Raising a 2-RDM bound without knowing the answer: 7 electrons in 5 orbitals of MnF⁻ with its Mn–F bond stretched to 4.05 Å

MnF⁻, with its Mn–F bond stretched from 1.84 to 4.05 Å. It lies along z. We keep 7 electrons in 5 localized ROHF/def2-TZVP orbitals of the doublet, and freeze the other 28. Filled in the mean field: 1 = dyz(Mn), 2 = dxz(Mn), 3 = s(Mn). Half filled: 4 = dx²−y²(Mn). Empty: 5 = dz²(Mn).

H = Σ h_pq E_pq + ½ Σ (pq|rs)(E_pq E_rs − δ_qr E_ps), where E_pq = a_p†a_q + b_p†b_q, and a and b annihilate up and down electrons. Our bounds are for this finite model, defined by these rounded integrals, with h_pq = h_qp, (pq|rs) = (qp|rs) = (rs|pq) and all others zero. All energies are in millihartree.
h11 = −4244, h22 = −4244, h33 = −2101, h44 = −4289, h55 = −4220, h35 = 65
(11|11) = 846, (11|22) = 781, (11|33) = 344, (11|44) = 792, (11|55) = 797, (22|22) = 846, (22|33) = 344, (22|44) = 792, (22|55) = 797, (33|33) = 271, (33|44) = 346, (33|55) = 343, (44|44) = 872, (44|55) = 778, (55|55) = 839
(12|12) = 33, (13|13) = 7, (14|14) = 33, (15|15) = 23, (23|23) = 7, (24|24) = 33, (25|25) = 23, (34|34) = 7, (35|35) = 7, (45|45) = 37
(11|34) = −2, (11|35) = −12, (11|45) = 17, (22|34) = 2, (22|35) = −12, (22|45) = −17, (33|35) = −3, (44|35) = −14, (55|35) = −11
(13|14) = −1, (13|15) = 1, (14|15) = −9, (23|24) = 1, (23|25) = 1, (24|25) = 9, (34|45) = −2

We want a good lower bound on the energy E of the lowest doublet, and will compare with a trial state only at the end. The variational 2-RDM (two-electron reduced density matrix) lower bound, or bootstrap, is a semidefinite program. Its unknowns are the one- and two-body moments (expectation values), and it minimizes ⟨H⟩ under conditions that the true state meets. The moments that it finds, the minimizer, need not be those of any state. They can be taken real, and averaged over spin rotations and the changes of orbitals' signs that leave H unchanged. For an open shell, averaging over rotations makes the program smaller but the bound weaker. We start with the sum rules ⟨N⟩ = 7, ⟨E_pq N⟩ = 7⟨E_pq⟩ and ⟨S²⟩ = ¾, and with ⟨O†O⟩ ≥ 0 for every O that removes two electrons (the P condition), adds two (Q) or moves one (G). At each step we try further conditions, going on to larger ones, up to a limit, if none gains much. We shortlist them by their results, and from that list keep the cheapest that gains at least three quarters as much as the best.

For orbital 1, say, α1 = a1†a1, β1 = b1†b1, α1′ = 1 − α1, n1 = E11, m1 = 2 − n1, q1 = n1 − 1, S1 is its spin, and z1, s1 and d1 project on zero, single and double occupation. Numbers are computed in floating point unless they are called proved. Proved bounds are rounded outwards. Unproved energies and gains can be off by 1 in their last digit, as we round them so that they add up. Working uses the printed numbers, an expectation value given without working uses the unrounded moments, and a 0 may be a small number rounded.

Step 1. P, Q and G give −13969.195. We show a few of the moments, rounded, in units of 10⁻⁴.
moment | meaning | minimizer
n5 | electrons in dz²(Mn) | 7473
m1 | holes in dyz(Mn) | 6941
m2 | holes in dxz(Mn) | 6941
m1n5 | holes in dyz(Mn) times electrons in dz²(Mn) | 9259
m2n5 | holes in dxz(Mn) times electrons in dz²(Mn) | 9259
m1q4 | holes in dyz(Mn) times excess electrons in dx²−y²(Mn) | 5501
S1·S2 | spin correlation of dyz(Mn) and dxz(Mn) | 1014
S4·S5 | spin correlation of dx²−y²(Mn) and dz²(Mn) | −868
S1·S5 | spin correlation of dyz(Mn) and dz²(Mn) | −341
E21² | a pair from dyz(Mn) to dxz(Mn) | −2874
E54² | a pair from dx²−y²(Mn) to dz²(Mn) | −2546
E41E51 | electrons from dyz(Mn) to dx²−y²(Mn) and from dyz(Mn) to dz²(Mn) | 2449

Erdahl's T1 condition is ⟨O†O + OO†⟩ ≥ 0 for any sum O of products of three annihilators. The three-body terms cancel. T2 is like T1, but for products of a creator followed by two annihilators. The negative eigenvalues of the whole T1 matrix, over spin orbitals, add up to −5255 in those units, with most weight on products of the orbitals 125 (35%), 115 (14%), 225 (14%) and 145 (7%). Those of T2 add up to −27576, led by 5†15 (11%), 5†25 (11%), 5†45 (9%) and 4†15 (5%).

To find the numbered tests, we scan thousands of simple inequalities at the minimizer, and pick a few that it breaks, favouring short ones with a large estimated gain.

(1) W = 3 S4·S5 + S1·S5 vanishes unless dz²(Mn) has an unpaired electron. If only orbital 4 has one too, W ≥ −9/4, and if only 1 has, W ≥ −¾. If both have, W is 1 in the quartet and −1 ± ½√7 in the doublets. So, rounding down, W ≥ −(19/8) s5.
⟨(19/8) s5 + 3 S4·S5 + S1·S5⟩ = (19/8)(483) + 3(−868) + (−341) ≈ −1798, which is impossible.

(2) X = β4 + β5 − α5 takes integer values, so X(X − 1) ≥ 0.
⟨½X(X − 1)⟩ = ⟨α5 − β4α5 + β4β5 − α5β5⟩ = 3737 − 3172 + 2593 − 3495 = −337, which is impossible.

T2′ extends T2 by letting each of its two squares add its own single annihilators, on any of the same orbitals, to O. Braces limit O to some orbitals. Three sets in braces give the orbitals for each of O's three factors. Doublet or quartet limits O to that spin.
A condition's cost is its number of Lagrange multipliers: one for an equation or inequality, and r(r + 1)/2 for each spin block with r rows, which makes 1000 for P, Q and G. Its least eigenvalue is that of its matrix at the current minimizer, in the moments' units, with a row for each distinct product of operators. Its gain is the rise in the bound when we add it and solve again.
To search for good orbitals for a type of condition, we estimate the gains of many choices, solve with up to three of the most promising, and list the best. Other candidates may just take the orbitals of a numbered test. In all we solve with 14 conditions, and list 9.
condition | cost | least eigenvalue | gain
(1) alone | 1 | – | 0.173
(2) alone | 1 | – | 0.159
quartet T2 on {5}†{2,5}{4,5} | 6 | −337 | 0.159
(2) for every choice of orbitals | 20 | – | 0.159
T1 on {1,2,5} | 37 | −893 | 0.756
T2 on {2,5}†{5}{2,4} | 46 | −475 | 0.192
T2′ on {1,2}†{2}{1,2} | 58 | −451 | 0.168
T1 on {1,2}{1,2}{2,4,5} | 58 | −918 | 0.840
(1) for every choice of orbitals | 60 | – | 0.192
We keep T1 on {1,2,5}, and the bound rises to −13968.439.

Step 2. From here on we mostly pick moments that have changed a lot, or that a test below depends on.
moment | meaning | last minimizer | minimizer
d5 | dz²(Mn) doubly occupied | 3495 | 1974
n5 | electrons in dz²(Mn) | 7473 | 7243
m1m2 | holes in dyz(Mn) times holes in dxz(Mn) | 4058 | 2278
m1n5 | holes in dyz(Mn) times electrons in dz²(Mn) | 9259 | 7243
S2·S4 | spin correlation of dxz(Mn) and dx²−y²(Mn) | 288 | 349

The negative eigenvalues of T1 add up to −3490, led by 145 (13%), 245 (13%), 455 (11%) and 155 (10%). Those of T2 add up to −19611, led by 1†45 (6%), 2†45 (6%), 5†15 (6%) and 5†25 (6%).

(3) While dxz(Mn) holds one electron, the other orbitals have spin 0 or 1, to make ½ in all. Then S2·S = ½(S² + S2² − (S − S2)²) is ¾ or −¼. So S2·S ≤ ¾ s2.
⟨S2·S⟩ = ⟨¾ s2 + S1·S2 + S2·S3 + S2·S4 + S2·S5⟩ = ¾(3370) + 570 + 0 + 349 + (−793) = 2653.5
⟨¾ s2 − S2·S⟩ = ¾(3370) − 2653.5 = −126, which is impossible.

(4) This tests the amplitude for moving an electron from dx²−y²(Mn) to dz²(Mn) with the T1 operators u = a1b2a5, v = b1a2a5 and w = a1a2b4, writing (u,v) for ⟨u†v + vu†⟩.
(u,u) = ⟨α1β2α5 + α1′β2′α5′⟩ = ⟨α5 + α1′β2′ − α1′α5 − β2′α5⟩ = 3622 + 380 − 2075 − 1546 = 381
(v,v) = ⟨β1α2α5 + β1′α2′α5′⟩ = ⟨α5 + β1′α2′ − β1′α5 − α2′α5⟩ = 3622 + 380 − 1546 − 2075 = 381
(w,w) = ⟨α1α2β4 + α1′α2′β4′⟩ = ⟨β4 + α1′α2′ − α1′β4 − α2′β4⟩ = 7979 + 759 − 2983 − 2983 = 2772
(u,v) = ⟨−a1†b2†b1a2⟩ = 380
(u,w) = ⟨−a5†b2†b4a2⟩ = 191
(v,w) = ⟨−a5†b1†b4a1⟩ = −191
For O = 7u − 7v − w, (O,O) = 49(381) + 49(381) + 2772 − 98(380) − 14(191) + 14(−191) = −2478, which is impossible.

We solve with 24 conditions, and list 12. From a long list like this one we also drop some at random, but never the best of all.
condition | cost | least eigenvalue | gain
(3) alone | 1 | – | 0.030
(3) for every choice of orbitals | 5 | – | 0.086
T1 on {1}{2}{4,5} | 13 | −42 | 0.058
quartet T2 on {1,5}†{1,5}{4,5} | 21 | −121 | 0.025
T1 on {1,4,5} | 37 | −185 | 0.032
T1 on {1,2}{1,2}{2,4,5} | 58 | −92 | 0.084
T2′ on {1,2} | 81 | 386 | 0.000
(4) for every choice of orbitals | 120 | – | 0.035
T2′ on {2,4,5}†{2}{2,5} | 126 | −285 | 0.123
T1 on {1,2,4,5} | 220 | −560 | 3.021
T2 on {2,4,5}†{2,4}{2,5} | 276 | −626 | 1.714
T2′ on {2,4}†{2,4,5}{2,4,5} | 321 | −823 | 0.990
The last addition has cut the gain of T1 on {1,2}{1,2}{2,4,5} from 0.840 to 0.084. We keep T1 on {1,2,4,5}, and the bound rises to −13965.418.

Step 3.
moment | meaning | last minimizer | minimizer
n5 | electrons in dz²(Mn) | 7243 | 5497
m1n5 | holes in dyz(Mn) times electrons in dz²(Mn) | 7243 | 5131
m2n5 | holes in dxz(Mn) times electrons in dz²(Mn) | 7243 | 5131
q4n5 | excess electrons in dx²−y²(Mn) times electrons in dz²(Mn) | 3296 | 1638
E54² | a pair from dx²−y²(Mn) to dz²(Mn) | −2124 | −2579

The negative eigenvalues of T1 add up to −7, led by 145 (15%), 245 (15%), 125 (9%) and 155 (9%). Those of T2 add up to −6763, led by 4†15 (7%), 4†25 (7%), 5†15 (6%) and 5†25 (6%).

(5) X = β4 + β5 − α1′ − β2′ takes integer values, so X(X − 1) ≥ 0.
⟨½X(X − 1)⟩ = ⟨α1′ + β2′ + α1′β2′ − α1′β4 − α1′β5 − β2′β4 − β2′β5 + β4β5⟩ = 3018 + 3018 + 204 − 2741 − 1114 − 2467 − 1452 + 1397 = −137, which is impossible.

We solve with 8 conditions, and list 5.
condition | cost | least eigenvalue | gain
(5) alone | 1 | – | 0.051
T1 on {1,2,3,4} | 220 | 2669 | 0.000
T2 on {2,4,5}†{2,4}{2,5} | 276 | −265 | 0.470
quartet T2 on {1,2,4,5} | 300 | −160 | 0.421
T2′ on {2,4,5} | 606 | −592 | 2.277
We keep T2′ on {2,4,5}, and the bound rises to −13963.141.

Step 4.
moment | meaning | last minimizer | minimizer
m2 | holes in dxz(Mn) | 6035 | 6783
z1 | dyz(Mn) empty | 1126 | 1735
S4·S5 | spin correlation of dx²−y²(Mn) and dz²(Mn) | −1160 | −876
E21² | a pair from dyz(Mn) to dxz(Mn) | −1809 | −2569
E51² | a pair from dyz(Mn) to dz²(Mn) | −1638 | −3126

The negative eigenvalues of T1 add up to −7, led by 145 (21%), 155 (14%), 255 (13%) and 115 (11%). Those of T2 add up to −4283, led by 4†15 (11%), 1†45 (10%), 5†15 (7%) and 1†11 (6%).

We solve with 7 conditions, and list 5.
condition | cost | least eigenvalue | gain
T1 on {1,2,3,4} | 220 | 2215 | 0.000
T2 on {2,4,5}†{2,4}{2,5} | 276 | 235 | 0.000
quartet T2 on {1,2,4,5} | 300 | −106 | 0.060
T2 on {1,4,5} | 423 | −715 | 1.097
T2′ on {1,4,5} | 606 | −860 | 1.904
We keep T2′ on {1,4,5}, and the bound rises to −13961.237.

Step 5.
moment | meaning | last minimizer | minimizer
m1 | holes in dyz(Mn) | 5504 | 6295
S1·S5 | spin correlation of dyz(Mn) and dz²(Mn) | −456 | −125
S2·S5 | spin correlation of dxz(Mn) and dz²(Mn) | −429 | −125
E21² | a pair from dyz(Mn) to dxz(Mn) | −2569 | −3036
E52² | a pair from dxz(Mn) to dz²(Mn) | −238 | −1794

The whole T1 matrix has hardly any negative part. The negative eigenvalues of T2 add up to −1649, led by 4†15 (9%), 4†25 (9%), 1†12 (8%) and 2†12 (8%).

(6) Let T = S4 + S5, the spin of dx²−y²(Mn) and dz²(Mn), and R = S − T. They must couple to spin ½, so T·S = ½(S² + T² − R²) is 0 if T² = 0, and otherwise has these ranges: T² = ¾, −¼ to ¾; T² = 2, −½ to 1. So T² − T·S ≥ 0.
⟨T·R⟩ = ⟨S1·S4 + S2·S4 + S3·S4 + S1·S5 + S2·S5 + S3·S5⟩ = 249 + 249 + (−3) + (−125) + (−125) + (−2) = 243
With T·S = T² + T·R, ⟨T² − T·S⟩ = ⟨−T·R⟩ = −243, which is impossible.

We can ask that a few orbitals have a positive reduced density matrix, with only the electron numbers and spins that the other orbitals can complete. Its higher moments are new unknowns, shared with any other condition on those orbitals. A density matrix has a row for each allowed state. Higher moments are chosen to make the least eigenvalue as large as possible, even where kept conditions share them.
We solve with 14 conditions, and list 10.
condition | cost | least eigenvalue | gain
(6) alone | 1 | – | 0.035
(6) for every choice of orbitals | 10 | – | 0.253
density matrix of {1,2,4,5} | 296 | −69 | 5.540
T2 on {1,4,5} | 423 | 136 | 0.000
T2 on {3,4,5}†{1,2}{1,2,4,5} | 786 | −0.97 | 0.013
quartet T2 on {2,3,4,5}†{1,3,4,5}{2,3,4,5} | 820 | −1.5 | 0.020
all of T1 | 875 | −0.46 | 0.001
T2′ on {1,2,4,5}†{1,2,5}{1,2,5} | 1068 | −67 | 0.033
quartet T2 | 1275 | −1.6 | 0.023
T2′ on {1,2,4,5}†{1,2,5}{1,2,4,5} | 2646 | −451 | 2.083
We keep the density matrix of {1,2,4,5}, and the bound rises to −13955.697.

We stop here, at our limit of five steps.

How much is still missing? The bound has risen by 13.498, while the sum of T2's negative eigenvalues, in units of 10⁻⁴, has gone from −27576 to −1. But that sum can't see what T2 itself misses, so a small one doesn't mean a small gap. To know, we need an upper bound.
A configuration lists the number of electrons in each orbital. The upper bound comes from a trial state, here an equal mixture of the two degenerate lowest doublet eigenvectors, at −13955.686. Its main configurations, with their weights rounded down, are 21220 35.4%, 12220 35.4%, 21211 10.1%, 12211 10.1%, 10222 4.1%, 01222 4.1%. So the gap was 13.509 and is now 0.011, with over 99% of it closed.

These five additions cost 1765. Leaving out each addition in turn would lose 0.000, 0.000, 0.000, 0.000 and 5.540. So T2′ on {2,4,5}, for one, could now be dropped. For comparison, P, Q and G would leave 9.724 with all of T1 at a cost of 875, or 3.467 with all of T2′ at a cost of 10455.

For the member of the multiplet with Sz = S, which S₊ annihilates, instead of the average over rotations, P, Q and G alone would cost 2795 and leave an energy gap of 5.472.

For the conditions that we kept, the Lagrange multipliers write H as a constant plus terms with nonnegative expectation values (a sum-of-squares certificate, too long to print). Rounding them and the trial state, checking in exact arithmetic and rounding the result outwards proves −13955.697 ≤ E ≤ −13955.685.
Evaluating the certificate in the trial state shows where the remaining gap is, rounded so as to add up: 0.003 in Q, 0.004 in G and 0.004 in the density matrix of {1,2,4,5}. The other conditions have under 0.001 each.